Model of an ion on its third red and first blue sidebands with a Kerr term: bounds on ⟨a†²a²⟩

A doublet (σz = ±1, σ₊ = σ₋† = |↑⟩⟨↓|) couples to an untruncated oscillator a. In units of a's quantum,
H = a†a + 1.5σz + 0.2a†²a² + 0.1(a³σ₊ + a†³σ₋) + 0.8(a†σ₊ + aσ₋).
Enclose ⟨a†²a²⟩ in the lowest of the states that H connects to |0,↓⟩ (no quanta).

Bounds are rounded outwards (lower ones down, upper ones up), and pivots are rounded down. Widths come from the printed numbers.

a³σ₊ annihilates |0,↓⟩, and a†σ₊ and a†³σ₋ alternately generate |0,↓⟩, |1,↑⟩, |4,↓⟩, |5,↑⟩, |8,↓⟩, …. In this chain d(n) = ⟨n|H|n⟩ and β(n) = ⟨n−1|H|n⟩², counting sites from 0.
|4j,↓⟩: d(2j) = 4j − 1.5 + 0.2(4j)(4j−1) = 3.2j² + 3.2j − 1.5, β(2j) = 0.01(4j)(4j−1)(4j−2).
|4j+1,↑⟩: d(2j+1) = (4j+1) + 1.5 + 0.2(4j+1)(4j) = 3.2j² + 4.8j + 2.5, β(2j+1) = 0.64(4j+1).
Thus d = −1.5, 2.5, 4.9, 10.5, 17.7, 24.9, 36.9, 45.7, … and β = 0, 0.64, 0.24, 3.2, 3.36, 5.76, 13.2, 8.32, ….

The lowest state is a trial state for H + εa†²a², whose lowest level therefore obeys E(ε) ≤ E(0) + ε⟨a†²a²⟩. So E(0) is needed from above, and E(±ε) from below. The state ψ = (200, −39, 3) has Σψ² = 41530 and Σdψ² = −60000 + 3802.5 + 44.1 = −56153.4, and the links subtract 2(7800√0.64 + 117√0.24) ≥ 12594.6, so ⟨H⟩ ≤ (−56153.4 − 12594.6)/41530 ≤ −1.6553. Its own value of a†²a², (108)/41530 ≈ 0.00260, is no bound.

For ε = 0.05, d(2j) = 4j² + 3j − 1.5 and d(2j+1) = 4j² + 5j + 2.5. For any weight q > 0, a link can lower the energy by at most qψ(n)² + (β/q)ψ(n−1)², by a completed square. So H ≥ diag R, with R(n) = d(n) − q(n) − β(n+1)/q(n+1) and q(0) = 0. The weights q(2j) = 0.1(4j)(4j−1) and q(2j+1) = 2(4j+1) give
R(2j) = 4j² + 3j − 1.5 − 0.1(4j)(4j−1) − 0.32 = 2.4j² + 3.4j − 1.82,
R(2j+1) = 4j² + 5j + 2.5 − 2(4j+1) − 0.1(4j+2) = 4j² − 3.4j + 0.3.
Beyond site 3, R(n) ≥ R(5) = 9.5 ≥ x = −1.6555, so there the pivots of H − x, eliminated inwards by p(n) = d(n) − x − β(n+1)/p(n+1), are at least q(n). From q(4) = 5.6, rounding down:
p(3): 13.1555 − 3.36/5.6 → 12.5555
p(2): 7.1555 − 3.2/12.5555 → 6.9006
p(1): 4.1555 − 0.24/6.9006 → 4.1207
p(0): 0.1555 − 0.64/4.1207 → 0.0001
All are positive, so E(0.05) ≥ −1.6555.

For ε = −0.05, d(2j) = 2.4j² + 3.4j − 1.5 and d(2j+1) = 2.4j² + 4.6j + 2.5. The same q gives R(2j) = 0.8j² + 3.8j − 1.82 and R(2j+1) = 2.4j² − 3.8j + 0.3. Beyond site 3, R(n) ≥ R(5) = 2.3 ≥ x = −1.6557, and from q(4) = 5.6:
p(3): 11.1557 − 3.36/5.6 → 10.5557
p(2): 5.9557 − 3.2/10.5557 → 5.6525
p(1): 4.1557 − 0.24/5.6525 → 4.1132
p(0): 0.1557 − 0.64/4.1132 → 0.0001
So E(−0.05) ≥ −1.6557.

Hence ⟨a†²a²⟩ ≥ (−1.6555 + 1.6553)/0.05 = −0.004 (which is trivial) and ⟨a†²a²⟩ ≤ (−1.6553 + 1.6557)/0.05 = 0.008. With more digits in the energies, and ⟨a†²a²⟩ ≈ 0.00275 as the scale:
last site kept | ε | lower | upper | width/⟨a†²a²⟩
1 | ±0.1 | −0.08 | 4.46 | 1651
1 | ±0.01 | −0.75 | 0.75 | 545
1 | ±0.001 | −7.5 | 7.5 | 5455
3 | ±0.1 | 0.0022 | 0.0036 | 0.51
3 | ±0.01 | 0.00240 | 0.00313 | 0.27
3 | ±0.001 | −0.0003 | 0.0058 | 2.2
5 | ±0.1 | 0.0022 | 0.0035 | 0.47
5 | ±0.01 | 0.00269 | 0.00281 | 0.044
5 | ±0.001 | 0.002743 | 0.002757 | 0.0051

The curvature −E″(0) ≈ 0.011 adds about 0.011|ε| to the width at small ε, while errors in the energies are divided by |ε|. From the row with last site 5 and ε = ±0.001, 0.002743 ≤ ⟨a†²a²⟩ ≤ 0.002757.